Effective mass along ∇y from the ground state's density, in an orthorhombic lattice with space group Pmna

In the infinite continuum, H = −∇² + (∇²√ρ)/√ρ has ground state √ρ, where

ρ = 1 − 0.3 C₁ + 0.4 C₂ − 0.4 C₃
C₁ = cos y
C₂ = sin y sin z
C₃ = cos x cos z

The coordinates are the phases of the reciprocal basis vectors, in which ∇² = ∂x² + 0.75∂y² + 1.25∂z². For small k along ∇y the lowest band is φ|k|². Bound φ = m/m*, which is also a mean-field condensate's superfluid fraction at this density.

Bounds are rounded outwards (lower ones down, upper ones up). Percentages come from the printed numbers.

For periodic u, the state √ρ exp(iκ(y + u)) has energy κ²J, where J = ⟨ρ|∇(y + u)|²⟩ is a mean over the cell. The best u is exact to order κ², so φ = min J/0.75. Subdividing the cell proves 0.29 ≤ ρ ≤ 1.71, so φ ≥ 0.29. By Cauchy–Schwarz, any conserved current also gives a lower bound. A uniform one gives φ ≥ 1/⟨1/ρ⟩ ≥ 0.85, and straight streamlines (Leggett) the mean of each line's harmonic mean, φ ≥ 0.90. At fixed y, ρ averages to 1 − 0.3 cos y, so the best u(y) gives the harmonic mean of that, φ ≤ 0.954.

Any u has a residual r = ∇·ρ∇(y + u), and correcting it would lower J by exactly ⟨r (−∇·ρ∇)⁻¹ r⟩. Replacing ρ there by its extremes puts the minimum between J − R/0.29 and J − R/1.71, where R = ⟨r (−∇²)⁻¹ r⟩. These eight waves are needed, with −∇²f = tf:

wave | t | mean square
f₁ = sin y | 0.75 | 1/2
f₂ = cos y sin z | 2 | 1/4
f₃ = sin z | 1.25 | 1/2
f₄ = cos x sin y cos z | 3 | 1/8
f₅ = sin 2y | 3 | 1/2
f₆ = cos 2y sin z | 4.25 | 1/4
f₇ = cos x cos y sin 2z | 6.75 | 1/8
f₈ = sin 2y cos 2z | 8 | 1/4

∇y·∇C₁ = −0.75 f₁, ∇y·∇C₂ = 0.75 f₂ and ∇y·∇C₃ = 0. So u = 0 has r = 0.225 f₁ + 0.3 f₂ and R = 0.225²×(1/2)/0.75 + 0.3²×(1/4)/2 ≈ 0.04500, giving 0.793 ≤ φ ≤ 0.965, which gains nothing from below. Next vary u in f₁ and f₂.

−∇·(C₁∇f₁) = (3/4) f₅
−∇·(C₂∇f₁) = −(3/4) f₆
−∇·(C₃∇f₁) = (3/4) f₄
−∇·(C₁∇f₂) = (5/8) f₃ + (11/8) f₆
−∇·(C₂∇f₂) = (3/8) f₅ − f₈
−∇·(C₃∇f₂) = (13/8) f₇

With coefficients c₁ and c₂, J = 0.75 − 0.225 c₁ − 0.15 c₂ + 0.375 c₁² + 0.5 c₂². Near its minimum, u = 0.3 f₁ + 0.15 f₂ has J ≈ 0.7050 and
r = 0.028125 f₃ + 0.09 f₄ + 0.045 f₅ + 0.151875 f₆ + 0.0975 f₇ + 0.06 f₈.
Then R ≈ 0.00264 (its largest parts being 51% from f₆, 13% from f₄ and 13% from f₅), so 0.927 ≤ φ ≤ 0.938. The best u has the symmetry of ∇y·∇ρ, and all such waves up to a cutoff give:

symmetrized waves in u | J/0.75 ≤ | φ ≥ | φ ≤ | width/(1 − φ) | time
3 with t ≤ 2 | 0.9396 | 0.9286 | 0.9378 | 14% | 1 ms
7 with t ≤ 4.75 | 0.9367 | 0.9343 | 0.9364 | 3.3% | 1 ms
17 with t ≤ 8 | 0.93609 | 0.93541 | 0.93597 | 0.87% | 1 ms
39 with t ≤ 15.25 | 0.935868 | 0.935782 | 0.935854 | 0.11% | 2 ms
86 with t ≤ 27 | 0.9358379 | 0.9358305 | 0.9358367 | 0.0097% | 3 ms
190 with t ≤ 47 | 0.93583506 | 0.93583468 | 0.93583500 | 0.00050% | 4 ms

So 1.06856443 ≤ m*/m ≤ 1.06856481. Second order in ρ − 1 gives 1 − 0.04500/0.75, which is provably too high, by about 6.5% of 1 − φ. Along ∇x, φ lies in [0.9807, 0.9808], so that direction is lighter. Along ∇z, φ lies in [0.9488, 0.9489], so that direction is lighter.

Changing the modulation gives:

ρ | second order | certified φ
1 − 0.15 C₁ + 0.2 C₂ − 0.2 C₃ | 0.9850 | [0.9847, 0.9848]
1 + 0.4 C₂ − 0.4 C₃ | 0.9850 | [0.9844, 0.9845]
1 − 0.3 C₁ − 0.4 C₃ | 0.9550 | [0.9533, 0.9534]
1 − 0.3 C₁ + 0.4 C₂ | 0.9400 | [0.9368, 0.9369]